Closed walks for free fermions on a graph of nine sites and 15 bonds

Each site has one fermion mode, and the number of particles is free. Enclose the lowest eigenvalue E₀ of
  (a) H = (−c₁†c₂ − c₁†c₃ − 2c₂†c₄ − c₂†c₅ − c₂†c₆ − c₃†c₅ − 2c₃†c₇ − c₃†c₈ − c₄†c₅ − c₄†c₈ − c₅†c₇ − c₆†c₇ − c₆†c₈ − c₆†c₉ − c₈†c₉ + h.c.)
  (b) H = (−c₁†c₂ − c₁†c₃ − c₂†c₄ − c₂†c₅ − c₂†c₆ − c₃†c₅ − c₃†c₇ − c₃†c₈ − c₄†c₅ − c₄†c₈ − c₅†c₇ − c₆†c₇ − c₆†c₈ − c₆†c₉ − c₈†c₉ + h.c.)

Bounds, including intermediate ones, are rounded outwards (lower ones down, upper ones up). Percentages come from the rounded numbers as printed.

(a) Let T be the one-particle matrix. Filling its negative levels gives E₀ = (tr T − S)/2, with S = tr |T|. S is bounded through the traces of powers of T, which are sums over closed walks. Here tr T = 0. Applied to each site's unit vector, T, T² and T³ give
  site 1: (0, −1, −1, 0, 0, 0, 0, 0, 0), (2, 0, 0, 2, 2, 1, 2, 1, 0), (0, −9, −9, −3, −4, −3, −3, −3, −2)
  site 2 (and 3, in another order): (−1, 0, 0, −2, −1, −1, 0, 0, 0), (0, 7, 2, 1, 2, 0, 2, 3, 1), (−9, −4, −9, −19, −12, −13, −6, −4, −3)
  site 4 (and 7): (0, −2, 0, 0, −1, 0, 0, −1, 0), (2, 1, 2, 6, 2, 3, 1, 0, 1), (−3, −19, −6, −4, −10, −3, −9, −12, −3)
  site 5: (0, −1, −1, −1, 0, 0, −1, 0, 0), (2, 2, 2, 2, 4, 2, 2, 2, 0), (−4, −12, −12, −10, −8, −6, −10, −6, −4)
  site 6 (and 8): (0, −1, 0, 0, 0, 0, −1, −1, −1), (1, 0, 3, 3, 2, 4, 0, 1, 1), (−3, −13, −4, −3, −6, −2, −12, −11, −5)
  site 9: (0, 0, 0, 0, 0, −1, 0, −1, 0), (0, 1, 1, 1, 0, 1, 1, 1, 2), (−2, −3, −3, −3, −4, −5, −3, −5, −2)
Their squared norms add up to tr T² = 2 + 2·7 + 2·6 + 4 + 2·4 + 2 = 42, tr T⁴ = 18 + 2·72 + 2·60 + 44 + 2·41 + 10 = 418 and tr T⁶ = 218 + 2·913 + 2·765 + 656 + 2·533 + 110 = 5406. By Hölder's inequality, √((tr T²)³/tr T⁴) ≤ S ≤ √(n tr T²) for n sites. That is √(42³/418) ≤ S ≤ √(9·42), or 13.3133 ≤ S ≤ 19.4423.

By the rows' sums of absolute values, every level has a size x between 0 and 5. Sum over the levels a polynomial that is nonnegative there, and whose only odd power is x:
  (x − 2)²(5 − x)(x + 9) = −x⁴ + 57x² − 196x + 180, so S ≤ (−418 + 57·42 + 180·9)/196 = 899/49 ≤ 18.3470
  (x² − 5x + 5)²(x² + 10x + 30) = x⁶ − 35x⁴ + 575x² − 1250x + 750, so S ≤ (5406 − 35·418 + 575·42 + 750·9)/1250 = 17.3408
  x(x − 3)²(5 − x)(11x² + 121x + 384) = −11x⁶ + 518x⁴ − 9531x² + 17280x, so S ≥ (11·5406 − 518·418 + 9531·42)/17280 ≥ 14.0766
Finally, E₀ = −S/2.

Hence −8.6704 ≤ E₀ ≤ −7.0383, a gap of 23% of the upper bound's depth below the spectrum's mean (at 0). Numerically (uncertified) E₀ ≈ −8.0303, so the upper bound has 61% of the slack.

(b) Here tr T = 0. Applied to each site's unit vector, T, T² and T³ give
  site 1: (0, −1, −1, 0, 0, 0, 0, 0, 0), (2, 0, 0, 1, 2, 1, 1, 1, 0), (0, −6, −6, −3, −2, −2, −3, −2, −2)
  site 2 (and 3): (−1, 0, 0, −1, −1, −1, 0, 0, 0), (0, 4, 2, 1, 1, 0, 2, 2, 1), (−6, −2, −5, −7, −9, −9, −3, −4, −2)
  site 4 (and 7): (0, −1, 0, 0, −1, 0, 0, −1, 0), (1, 1, 2, 3, 1, 2, 1, 0, 1), (−3, −7, −3, −2, −7, −3, −5, −8, −2)
  site 5: (0, −1, −1, −1, 0, 0, −1, 0, 0), (2, 1, 1, 1, 4, 2, 1, 2, 0), (−2, −9, −9, −7, −4, −4, −7, −4, −4)
  site 6 (and 8): (0, −1, 0, 0, 0, 0, −1, −1, −1), (1, 0, 2, 2, 2, 4, 0, 1, 1), (−2, −9, −4, −3, −4, −2, −8, −9, −5)
  site 9: (0, 0, 0, 0, 0, −1, 0, −1, 0), (0, 1, 1, 1, 0, 1, 1, 1, 2), (−2, −2, −2, −2, −4, −5, −2, −5, −2)
So tr T² = 2 + 2·4 + 2·3 + 4 + 2·4 + 2 = 30, tr T⁴ = 12 + 2·31 + 2·22 + 32 + 2·31 + 10 = 222 and tr T⁶ = 106 + 2·305 + 2·222 + 328 + 2·300 + 90 = 2178. By Hölder's inequality, √(30³/222) ≤ S ≤ √(9·30), or 11.0282 ≤ S ≤ 16.4317.

Now x ≤ 4:
  (2x − 3)²(4 − x)(x + 7) = −4x⁴ + 139x² − 363x + 252, so S ≤ (−4·222 + 139·30 + 252·9)/363 = 1850/121 ≤ 15.2893
  (2x² − 9x + 8)²(4x² + 36x + 97) = 16x⁶ − 456x⁴ + 6033x² − 11664x + 6208, so S ≤ (16·2178 − 456·222 + 6033·30 + 6208·9)/11664 = 3157/216 ≤ 14.6158
  x(2x − 5)²(4 − x)(36x² + 324x + 845) = −144x⁶ + 4504x⁴ − 56325x² + 84500x, so S ≥ (144·2178 − 4504·222 + 56325·30)/84500 ≥ 11.8756
Finally, E₀ = −S/2.

Hence −7.3079 ≤ E₀ ≤ −5.9378, a gap of 23% of the upper bound's depth below the spectrum's mean (at 0). Numerically E₀ ≈ −7.0001, so the upper bound has 78% of the slack.